A gap from dropping squares of the density: 6 electrons in 5 orbitals of the molecule N=NOC=O

The molecule CH₂N₂O₂ (SMILES N=NOC=O, with its heavy atoms numbered from the left). Bond lengths in Å: C–O5 1.20; C–H7 1.11. We keep 6 electrons in 5 localized RHF/6-31G orbitals, and freeze the other 32. Filled in the mean field: 1 = sp(O5), 2 = σ(C–H7), 3 = π(C–O5). Empty: 4 = π*(C–O5), 5 = σ*(C–H7).
H = Σ h_pq E_pq + ½ Σ (pq|rs) (E_pq E_rs − δ_qr E_ps), where E_pq = a†_p↑ a_q↑ + a†_p↓ a_q↓. It is defined by these rounded integrals, in millihartree, with h_pq = h_qp and (pq|rs) = (qp|rs) = (rs|pq). Any others are small, and are set to zero.
h11 = −3418, h22 = −2710, h33 = −3009, h44 = −2410, h55 = −1815, h12 = 30, h15 = −19, h25 = −244, h34 = 279
(11|11) = 875, (11|22) = 266, (11|33) = 606, (11|44) = 454, (11|55) = 278, (22|22) = 703, (22|33) = 351, (22|44) = 451, (22|55) = 641, (33|33) = 600, (33|44) = 504, (33|55) = 351, (44|44) = 543, (44|55) = 438, (55|55) = 635
(12|12) = 1, (13|13) = 75, (14|14) = 44, (15|15) = 7, (23|23) = 12, (24|24) = 36, (25|25) = 158, (34|34) = 145, (35|35) = 8, (45|45) = 24
(11|12) = 5, (11|15) = 21, (11|25) = 44, (11|34) = −198, (22|12) = −8, (22|15) = −11, (22|25) = 22, (22|34) = 94, (33|12) = −3, (33|15) = 8, (33|25) = 72, (33|34) = −106, (44|12) = −6, (44|15) = 3, (44|25) = 107, (44|34) = 19, (55|12) = −6, (55|15) = −8, (55|25) = −6, (55|34) = 80
(12|15) = 1, (12|25) = −4, (12|34) = −4, (13|14) = −54, (13|24) = 2, (13|35) = 1, (13|45) = −1, (14|23) = −4, (14|24) = −9, (14|35) = −3, (14|45) = −5, (15|25) = 1, (15|34) = −8, (23|24) = 21, (23|35) = 8, (23|45) = 15, (24|35) = 14, (24|45) = 26, (25|34) = 32, (35|45) = 12

The aim is a proved window on the lowest singlet level of one symmetry, with a gap that comes from an operator below H whose levels can be written down. The exact low levels and their states were computed first, by diagonalization. No proof relies on them, but they were used to pose the problem, and help to choose the symmetry, where to start, which bounds to try or keep and when to stop. A ket such as |22ud0⟩ is the normalized, spin-adapted configuration with those occupations n1, n2, …, where u and d are single electrons that raise and lower the running spin by ½ (Condon–Shortley phases, creators in orbital order). Numbers are shown rounded, so 0.00 need not be exactly zero, and bounds are rounded outwards. Any number whose inputs aren't all shown comes from unrounded values, and a list of the lowest or largest may stop within a tie.

Setting up
Every term of H conserves the parity of n3 + n4. E₁ ≤ E₂ ≤ … are the levels of H on the 28 singlet configurations of 6 electrons with n3 + n4 even.
Measure energies from ⟨22200|H|22200⟩ = 2h11 + 2h22 + 2h33 + (11|11) + (22|22) + (33|33) + 4(11|22) + 4(11|33) + 4(22|33) − 2(12|12) − 2(13|13) − 2(23|23) = −2·3418 − 2·2710 − 2·3009 + 875 + 703 + 600 + 4·266 + 4·606 + 4·351 − 2 − 2·75 − 2·12 = −11380. The mean field of |22200⟩, F_pq = h_pq + Σ_r n_r [(pq|rr) − ½(pr|rq)], has F11 = −875, F22 = −786, F33 = −582, F44 = 183, F55 = 552 and F12 = 21, with the rest at most 2 in size.
The lowest diagonal energies:
  |22200⟩ at 0
  ⟨22ud0|H|22ud0⟩ = F44 − F33 − (33|44) + 2(34|34) = 183 + 582 − 504 + 2·145 = 551 (π → π*)
  ⟨22020|H|22020⟩ = 2F44 − 2F33 + (33|33) + (44|44) − 4(33|44) + 2(34|34) = 2·183 + 2·582 + 600 + 543 − 4·504 + 2·145 = 947 (π² → π*²)
  ⟨2u20d|H|2u20d⟩ = F55 − F22 − (22|55) + 2(25|25) = 552 + 786 − 641 + 2·158 = 1013 (σ → σ*)
  |ud220⟩ at 1107, |2udud⟩ at 1154.5

A trial state for E₁
Let ψ be the normalized lowest state in a trial space of selected configurations, with the mean μ (an upper bound), the residual r = (H − μ)ψ and the variance σ² = |r|². Select |22200⟩. Then μ = 0.0 and σ² = 52800. Adding a configuration f, with residual r and Δ = H_ff − μ, should lower μ by the second-order gain √(Δ²/4 + r²) − Δ/2 ≈ r²/Δ. Each addition cancels its share of σ², but brings new residuals.
Candidates to add:
  |22020⟩: r = 145, Δ = 947, gain 22, share 40%
  |2udud⟩: r = −46, Δ = 1154.5, gain 1.8, share 4%
  |20202⟩ (σ² → σ*²): r = 158, Δ = 1766, gain 14, share 47%
  |02220⟩: r = 44, Δ = 1806, gain 1.1, share 4%
Add |22020⟩ and |20202⟩, the best two of these for μ. Then μ = −35.26 and σ² = 6980. If the first level is E and the second is at least β > μ, then ⟨(H − E)(H − β)⟩ ≥ 0 gives Temple's bound E ≥ μ − σ²/(β − μ), whose last term is the loss.

Dropping every square
For any occupations ν, put ρ_pp = n_p − ν_p and, for p < q, ρ_pq = E_pq + E_qp. With a and b running over these pairs, H = c + Σ u_a ρ_a + W, where W = ½ Σ (a|b) ρ_a ρ_b and u_pq = h_pq + Σ_r [ν_r (pq|rr) − ½(pr|rq)]. Any part of W with a positive definite matrix is a sum of squares and can be dropped, as in Onsager's argument.
Take ν from |22200⟩, so that u_pq = F_pq + ½ Σ_r (ν_r − 1)(pr|rq):
  u11 = −875 + ½(875 + 1 + 75 − 44 − 7) = −425
  u22 = −786 + ½(1 + 703 + 12 − 36 − 158) = −525
  u33 = −582 + ½(75 + 12 + 600 − 145 − 8) = −315
  u44 = 183 + ½(44 + 36 + 145 − 543 − 24) = 12
  u55 = 552 + ½(7 + 158 + 8 − 24 − 635) = 309
  u34 = −2 + ½(−54 + 21 − 106 − 19 − 12) = −87
  u12 = 23.5, u15 = 14.5, u25 = 6.5
There W has the mean ½ Σ (pq|pq)⟨ρ_pq²⟩ = 44 + 7 + 36 + 158 + 145 + 8 = 398, so c = −398. The rounded matrix (a|b) is positive definite, by an exact check, once 0.5 is added to each (pq|pq) with p < q. As ρ_pq² ≤ 4, this shows that W ≥ −½·0.5·4·10 = −10. That leaves the one-electron operator 2122 + Σ u_pq E_pq. Rotating the orbitals within each symmetry to diagonalize u turns its diagonal into −420.1, −530.3, −336.7, 33.7 and 309.3. The lowest fillings in this sector:
  22200, one singlet: 2122 − 2·420.1 − 2·530.26 − 2·336.7 = −452.1
  22110, one singlet: −452.1 + 336.7 + 33.7 = −81.7
  12201, one singlet: −452.1 + 420.1 + 309.3 = 277.3
So E₁ ≥ −453 and E₂ ≥ −82. With β = −82, which isn't above μ, there's no bound yet.

Keeping squares within bonds
To keep more, split the orbitals into pieces, and keep back from W some squares within single pieces. Borrow ½ε ρ_pq² for each pair across pieces, with ε the least whole number that makes the rest positive definite given Σ ρ_pp = 0. For such a pair u ρ_pq − ½ε ρ_pq² ≥ −(|u| + ε) m, where m can be n_p + n_q, 2 or 4 − n_p − n_q, and we take these for ν_p + ν_q below, at and above 2. What remains is a sum of independent pieces, whose levels add.
The pieces are (2,5), (3,4) and orbital 1. With nothing kept, ε = 1 and level 2 is β = −111, with the second singlet of (3,4). Each round scans a grid of multiples for each square, and a grid of changes to all of them at once. Each row is the best of one scan.
Changing these multiples of squares, with any others as they were (a negative one is borrowed):
  45(ρ25 − 0.1(ρ55 − ρ22))²: ε = 1, β = −26
  20(ρ34 + 0.4(ρ44 − ρ33))²: ε = 1, β = −10
  −100(ρ22 + ρ55)²: ε = 1, β = −111
  −50(ρ33 + ρ44)²: ε = 1, β = −111
  −50ρ11²: ε = 1, β = −111
  15(ρ25 − 0.1(ρ55 − ρ22))² and 15(ρ34 + 0.4(ρ44 − ρ33))²: ε = 1, β = −2
Keep 15(ρ25 − 0.1(ρ55 − ρ22))² and 15(ρ34 + 0.4(ρ44 − ρ33))². Level 2 then has the second singlet of (3,4).
Changing these multiples of squares:
  35(ρ25 − 0.1(ρ55 − ρ22))²: ε = 1, β = 35
  20(ρ34 + 0.4(ρ44 − ρ33))²: ε = 1, β = 20
  −75(ρ22 + ρ55)²: ε = 1, β = −2
  −10(ρ33 + ρ44)²: ε = 1, β = −2
  −10ρ11²: ε = 1, β = −2
  20(ρ25 − 0.1(ρ55 − ρ22))², 20(ρ34 + 0.4(ρ44 − ρ33))², 10(ρ22 + ρ55)², 10(ρ33 + ρ44)² and 10ρ11²: ε = 1, β = 33
Keep 35(ρ25 − 0.1(ρ55 − ρ22))². Level 2 then has the second singlet of (3,4). Another round finds nothing worth keeping.
Keeping 35(ρ25 − 0.1(ρ55 − ρ22))² + 15(ρ34 + 0.4(ρ44 − ρ33))², an exact check allows ε = 1. The pairs across pieces take c to −435 and the u_pp to −399.5, −499.5, −313, 11 and 308. Each piece's levels, for 0, 1, 2, … electrons:
  (2,5): 1000; 535, 1345; singlets 67, 948, 1694 and triplet 809; 343, 1154; 617
  (3,4): 636; 319, 685; singlets 1, 403, 736 and triplet 334; 17, 383; 32
  orbital 1: 799; 399.5; 0
The lowest sums that can be a singlet:
  nothing excited: −435 + 67 + 1.2 + 0 = −366.8
  the second singlet of (3,4): −435 + 67 + 403.1 + 0 = 35.1
  three electrons in (3,4) and one electron in orbital 1: −435 + 67 + 17.2 + 399.5 = 48.7
So E₁ ≥ −367 and E₂ ≥ 35. With β = 35, E₁ ≥ −35.26 − 6980/70.3 = −135.
Keeping the Coulomb terms was also tried, but no try beats the β = −291.5 of a diagonal bound without them (computed), so it isn't used. Treating the lowest few configurations exactly was also tried, and gives β = 273 in the best try (computed), but the simpler bounds above are kept.

Improving the trial state for E₁
Candidates to add:
  |22ud0⟩: r = −0.145·174 − 0.986·2.8 = −28, Δ = 586, gain 1.3, share 11%
  |2uudd⟩: r = 0.986·31 − 0.15·55 − 0.086·55 = 18, Δ = 1465, gain 0.22, share 5%
  |2udud⟩ (σ π → π* σ*): r = −0.986·46 + 0.15·2 + 0.086·2 = −45, Δ = 1190, gain 1.7, share 29%
  |20220⟩ (σ² → π*²): r = 0.9856·36 − 0.0865·24 − 0.1455·12 = 31.66, Δ = 1487, gain 0.67, share 14%
  |20022⟩ (σ² π² → π*² σ*²): r = −0.1455·158 − 0.086·145 = −35.5, Δ = 2712, gain 0.465, share 18%
  |ud220⟩: r = 0.986·12.7 = 12.5, Δ = 1142, gain 0.14, share 2%
  |02220⟩ (sp(O5)² → π*²): r = 0.9856·44 − 0.1455·75 = 32.45, Δ = 1841, gain 0.57, share 15%
Add all but |2uudd⟩ and |ud220⟩, the best five of these for the window. Then μ = −40.4 and σ² = 927. So E₁ ≥ −40.37 − 927/75.4 = −52.7. From here, aim for a window of at most 2 on E₁.
The largest |r| are 14 on |20ud2⟩, 12 on |2u02d⟩ and 11 on |ud220⟩. Totals above each cut:
  above 10: four configurations, gain 0.35, share 64%
  above 5: 10 configurations, gain 0.51, share 95%
  above 2: 13 configurations, gain 0.52, share 99.6%
This step's goal is to bring the window on E₁ below 1.8. Of the cuts on |r| that were tried (10 and 5), take the highest that meets the goal. Add all above 5, which takes the trial space from eight to 18 configurations. Then μ = −40.91 and σ² = 53.2. So E₁ ≥ −40.909 − 53.23/75.9 = −41.62.

Result
So E₁ lies in [−41.62, −40.9], a window of 0.72. Diagonalization gives E₁ = −40.932 and E₂ = 469 (computed).
Temple's loss with each β, for the states with σ² = 6980 and 53.2:
  no squares kept, β = −82: no bound
  squares within bonds, β = 35: 99 and 0.70
  the exact E₂, β = 469: 14 and 0.10

A second case: one N–N π bond and one N–O σ bond of the molecule N=NOC=O with its N2–N1–H6 angle at 180°

The molecule CH₂N₂O₂ (SMILES N=NOC=O, with its heavy atoms numbered from the left), with its N2–N1–H6 angle set to 180°. Bond lengths in Å: N1–N2 1.17; N2–O3 1.48. We keep 4 electrons in 4 localized RHF/6-31G orbitals, and freeze the other 34. Filled in the mean field: 1 = σ(N2–O3), 2 = π(N1–N2). Empty: 3 = π*(N1–N2), 4 = σ*(N2–O3).
Now H has these integrals:
h11 = −2444, h22 = −1878, h33 = −1561, h44 = −1645, h14 = −88, h23 = 193
(11|11) = 766, (11|22) = 375, (11|33) = 403, (11|44) = 638, (22|22) = 539, (22|33) = 551, (22|44) = 454, (33|33) = 584, (33|44) = 490, (44|44) = 652
(12|12) = 9, (13|13) = 10, (14|14) = 179, (23|23) = 179, (24|24) = 14, (34|34) = 21
(11|14) = −90, (11|23) = −100, (22|14) = 94, (22|23) = −1, (33|14) = 99, (33|23) = −12, (44|14) = 28, (44|23) = −109
(12|13) = −8, (12|24) = 10, (12|34) = −11, (13|24) = −10, (13|34) = 12, (14|23) = −40, (24|34) = −13

The aim is a proved window on the lowest singlet level of one symmetry, with a gap that comes from an operator below H whose levels can be written down. Again the exact levels and states were used to pose the problem, and help to choose the symmetry, where to start, which bounds to try or keep and when to stop.

Setting up
Every term of H conserves the parity of n2 + n3. E₁ ≤ E₂ ≤ … are the levels of H on the 12 singlet configurations of 4 electrons with n2 + n3 even.
Measure energies from ⟨2200|H|2200⟩ = 2h11 + 2h22 + (11|11) + (22|22) + 4(11|22) − 2(12|12) = −2·2444 − 2·1878 + 766 + 539 + 4·375 − 2·9 = −5857. The mean field of |2200⟩ has F11 = −937, F22 = −598, F33 = 158 and F44 = 346.
The lowest diagonal energies:
  |2200⟩ at 0
  ⟨2ud0|H|2ud0⟩ = F33 − F22 − (22|33) + 2(23|23) = 158 + 598 − 551 + 2·179 = 563 (π → π*)
  ⟨2020|H|2020⟩ = 2F33 − 2F22 + (22|22) + (33|33) − 4(22|33) + 2(23|23) = 2·158 + 2·598 + 539 + 584 − 4·551 + 2·179 = 789 (π² → π*²)
  ⟨u20d|H|u20d⟩ = F44 − F11 − (11|44) + 2(14|14) = 346 + 937 − 638 + 2·179 = 1003 (σ → σ*)

A trial state for E₁
Select |2200⟩. Then μ = 0.0 and σ² = 69600.
Candidates to add:
  |2020⟩: r = 179, Δ = 789, gain 39, share 46%
  |uudd⟩: r = −52, Δ = 1401, gain 1.9, share 4%
  |udud⟩: r = 50, Δ = 1079, gain 2.3, share 4%
  |0202⟩ (σ² → σ*²): r = 179, Δ = 1790, gain 18, share 46%
Add |2020⟩ and |0202⟩, the best two of these for μ. Then μ = −55.3 and σ² = 6030.

Dropping every square
Take ν from |2200⟩, so that u_pq = F_pq + ½ Σ_r (ν_r − 1)(pr|rq):
  u11 = −937 + ½(766 + 9 − 10 − 179) = −644
  u22 = −598 + ½(9 + 539 − 179 − 14) = −420.5
  u33 = 158 + ½(10 + 179 − 584 − 21) = −50
  u44 = 346 + ½(179 + 14 − 21 − 652) = 106
  u14 = 0 + ½(−90 + 10 − 12 − 28) = −60
  u23 = 8
There W has the mean ½ Σ (pq|pq)⟨ρ_pq²⟩ = 10 + 179 + 179 + 14 = 382, so c = −382. The matrix (a|b) is positive definite, by an exact check, so W ≥ 0. That leaves the one-electron operator 1747 + Σ u_pq E_pq. Rotating the orbitals within each symmetry to diagonalize u turns its diagonal into −648.8, −420.7, −49.8 and 110.8. The lowest fillings in this sector:
  2200, one singlet: 1747 − 2·648.77 − 2·420.7 = −391.9
  2110, one singlet: −391.88 + 420.67 − 49.83 = −21.04
  2020, one singlet: −391.9 + 2·420.7 − 2·49.83 = 349.8
So E₁ ≥ −392 and E₂ ≥ −22. With β = −22, E₁ ≥ −55.3 − 6030/33.3 = −237.

Keeping squares within bonds
The pieces are (1,4) and (2,3). With nothing kept, ε = 0 and level 2 is β = −21, with the second singlet of (2,3).
Changing these multiples of squares:
  45(ρ14 + 0.3(ρ44 − ρ11))²: ε = 0, β = 71
  55ρ23²: ε = 0, β = 195
  −100(ρ11 + ρ44)²: ε = 0, β = −21
  40(ρ14 + 0.3(ρ44 − ρ11))², 40ρ23² and −50(ρ11 + ρ44)²: ε = 0, β = 178
Keep 55ρ23². Level 2 then has three electrons in (1,4) and one electron in (2,3). Another round finds nothing worth keeping.
Keeping 55ρ23², an exact check allows ε = 0. The pairs across pieces take c to −382 and the u_pp to −644, −420.5, −50 and 106. Each piece's levels, for 0, 1, 2, … electrons:
  (1,4): 1288; 639, 1399; singlets −10, 750, 1510 and triplet 750; 101, 861; 212
  (2,3): 841; 475, 846; singlets 94, 590, 868 and triplet 370.5; 5, 376; −100
The lowest sums that can be a singlet:
  nothing excited: −382 − 9.5 + 93.8 = −297.7
  three electrons in (1,4) and one electron in (2,3): −382 + 101.23 + 475.33 = 194.6
  the second singlet of (2,3): −382 − 9.54 + 590.09 = 198.55
So E₁ ≥ −298 and E₂ ≥ 194. With β = 194, E₁ ≥ −55.3 − 6030/249 = −79.6.
Keeping the Coulomb terms was also tried, but no try beats the β = −147.5 of a diagonal bound without them (computed), so it isn't used. Treating the lowest few configurations exactly was also tried, and gives β = 509 in the best try (computed), but the simpler bounds above are kept.

Improving the trial state for E₁
Candidates to add:
  |u20d⟩: r = −0.09447·166.88 = −15.765, Δ = 1058, gain 0.235, share 4%
  |uudd⟩ (σ π → π* σ*): r = −0.974·51.96 + 0.206·69.3 + 0.094·69 = −29.8, Δ = 1456, gain 0.61, share 15%
  |udud⟩: r = 0.974·50 − 0.21·18 − 0.094·18 = 43, Δ = 1134, gain 1.6, share 31%
  |0022⟩ (σ² π² → π*² σ*²): r = −0.21·179 − 0.094·179 = −54, Δ = 2654, gain 1.1, share 48%
Add |uudd⟩, |udud⟩ and |0022⟩, the best three of these for the window. Then μ = −58.41 and σ² = 449. So E₁ ≥ −58.41 − 449/252 = −60.20.

Result
So E₁ lies in [−60.2, −58.41], a window of 1.79. Diagonalization gives E₁ = −58.779 and E₂ = 534 (computed).
Temple's loss with each β, for the states with σ² = 6030 and 449:
  no squares kept, β = −22: 180 and 12
  squares within bonds, β = 194: 24 and 1.8
  the exact E₂, β = 534: 10 and 0.76